From density inequalities to an energy bound: Hf²⁹⁺

Hf²⁹⁺ (technetium-like hafnium) has 43 electrons and a fixed nucleus, with H = Σᵢ(−½∇ᵢ² − 72/rᵢ) + W (continuum, nonrelativistic, atomic units), where W sums 1/rᵢⱼ over 903 pairs. A state with density ρ has kinetic energy T ≥ K∫ρ^(5/3) with K = 2.235 (Lieb–Thirring, with Frank, Hundertmark, Jex and Nam's constant), and ⟨W⟩ ≥ D(ρ) − C∫ρ^(4/3) with C = 1.68 (Lieb–Oxford), where D is the Hartree energy. Use them to bound Hf²⁹⁺'s lowest energy E.

Bounds are rounded outwards (lower ones down, upper ones up). Gaps and percentages come from the printed numbers.

The Hartree–Fock determinant [Kr] 4d⁷ ⁴F gives E ≤ −13906. It has T = 13907 against K∫ρ^(5/3) = 10277, and a repulsion 250 below its Hartree energy against the allowance C∫ρ^(4/3) = 542 (ρ spherically averaged). So Lieb–Thirring gives away 3630, or 26% of T, and Lieb–Oxford 292.

Without W, Lieb–Thirring gives E ≥ −1.471 × 72² × 43^(1/3) ≥ −26716, where the exact shells give −72²(2/2 + 8/8 + 18/18 + 15/32) ≥ −17982. To keep W, use D(ρ) ≥ ∫Vρ − D(σ), which drops D(ρ − σ) ≥ 0. Here σ is a sum of Gaussians of charges q and radii a, with the potential V = Σq erf(r/a)/r. Then E ≥ 43μ − D(σ) + ∫min[Kρ^(5/3) − Cρ^(4/3) − (72/r − V + μ)ρ], minimized over ρ at each point. With (q, a) = (0.61, 0.0054), (3.7, 0.026), (12.2, 0.081), (26.3, 0.22) and μ = −53, E ≥ −21562. That is still 3580 below the bare shells.

Instead, apply Lieb–Thirring only to a share ε of T, just to tame the concave term, and keep the rest exact. As f(ρ) = εKρ^(5/3) − Cρ^(4/3) ≥ −C²ρ/(4εK), that costs about εT + 43C²/(4εK) = 13907ε + 13.6/ε, which suggests ε ≈ 0.031. The full bound is best at ε = 0.031, which leaves 43 electrons in h = −0.4845∇² − 72/r + V − C²/(0.124K), a shift of about 10.2. Then (q, a) = (1.2, 0.012), (5.5, 0.048), (16.5, 0.14), (19.8, 0.37) gives D(σ) ≤ 3832.84 (the unrounded sum of self-energies near 47.9, 251, 776, 423 and cross terms near 151, 159, 72.4, 692, 329, 932) and, per electron, the lower bounds 1s² −2307.28, 2s² −413.56, 2p⁶ −397.01, 3s² −129.04, 3p⁶ −121.66, 3d¹⁰ −108.08, 4s² −59.18, 4p⁶ −56.09, 4d⁷ −50.57, so E ≥ −10701.47 − 3832.84 ≥ −14535.

A better line under f is a tangent to its convex envelope g, taken at the local value of σ: f(ρ) ≥ g(σ) + g′(σ)(ρ − σ). For ε = 0.043, g = f above ρ = (C/(2εK))³ = 668, where the determinant has about 11 electrons. Now h = −0.4785∇² − 72/r + V + g′(σ), with (q, a) = (0.16, 0.0062), (1.2, 0.014), (5.5, 0.05), (16.5, 0.14), (19.7, 0.37). The tables give its terms at a few radii (adding V's parts as rounded), and then its filled levels beside the unscreened ones.

r | σ | V | g′(σ)
0.01 | 64800 | 16 + 83 + 122 + 133 + 60 = 414 | 168
0.02 | 18100 | 8 + 57 + 118 + 132 + 60 = 375 | 51.6
0.05 | 3930 | 3 + 24 + 93 + 128 + 60 = 308 | 4.54
0.1 | 858 | 2 + 12 + 55 + 113 + 59 = 241 | −6.82
0.2 | 192 | 0.8 + 6.0 + 27.5 + 78.9 + 54.7 = 167.9 | −7.34
0.5 | 11.3 | 0.3 + 2.4 + 11.0 + 33.0 + 37.2 = 83.9 | −7.34
1 | 0.047 | 0.2 + 1.2 + 5.5 + 16.5 + 19.7 = 43.1 | −7.34

subshell | electrons | −72²/(1.914n²) | determinant's orbital energy | level ≥
1s | 2 | −2708 | −2270 | −2233.18
2s | 2 | −677 | −408 | −405.20
2p | 6 | −677 | −392 | −391.03
3s | 2 | −301 | −124 | −125.68
3p | 6 | −301 | −116 | −118.99
3d | 10 | −301 | −102 | −106.41
4s | 2 | −169 | −51.7 | −56.36
4p | 6 | −169 | −48.3 | −53.47
4d | 7 | −169 | −42.5 | −48.18

With D(σ) ≤ 3860.71 (the unrounded sum of self-energies near 1.65, 41.0, 241, 776, 418 and cross terms near 14.1, 19.7, 21.3, 9.61, 143, 159, 72.0, 689, 327, 927) and ∫[σg′(σ) − g(σ)] ≤ 150.94, E ≥ −10423.14 − 3860.71 − 150.94 ≥ −14435. Other shares, with σ refitted, give:

ε | constant shift: E ≥ | tangent: E ≥ | gain
0.01 | −15155 | −15154 | 1
0.02 | −14617 | −14594 | 23
0.09 | −15161 | −14557 | 604
0.2 | −17143 | −14999 | 2144

Evaluating each step in the determinant splits the gap (uncertified):

step | constant, ε = 0.031 | tangent, ε = 0.043
Lieb–Oxford | 292 | 292
Lieb–Thirring on εT | 113 | 156
replacing f by a line | 215 | 74
D(ρ − σ) | 1 | 1
the rest (orbital relaxation, mesh and rounding) | 8 | 6

The pointwise, constant and tangent bounds miss the determinant by 55%, 4.5% and 3.8% of its energy. In the last, Lieb–Oxford causes 55% of the gap. The bound −14435 closes 87% of the bare shells' gap. Onsager's smearing, which needs no share of T, gives the best bound, E ≥ −14142. The pointwise, constant and tangent bounds took 0.5, 1 and 6 seconds, but the constant one started from the σ of Onsager's bound, which took 4.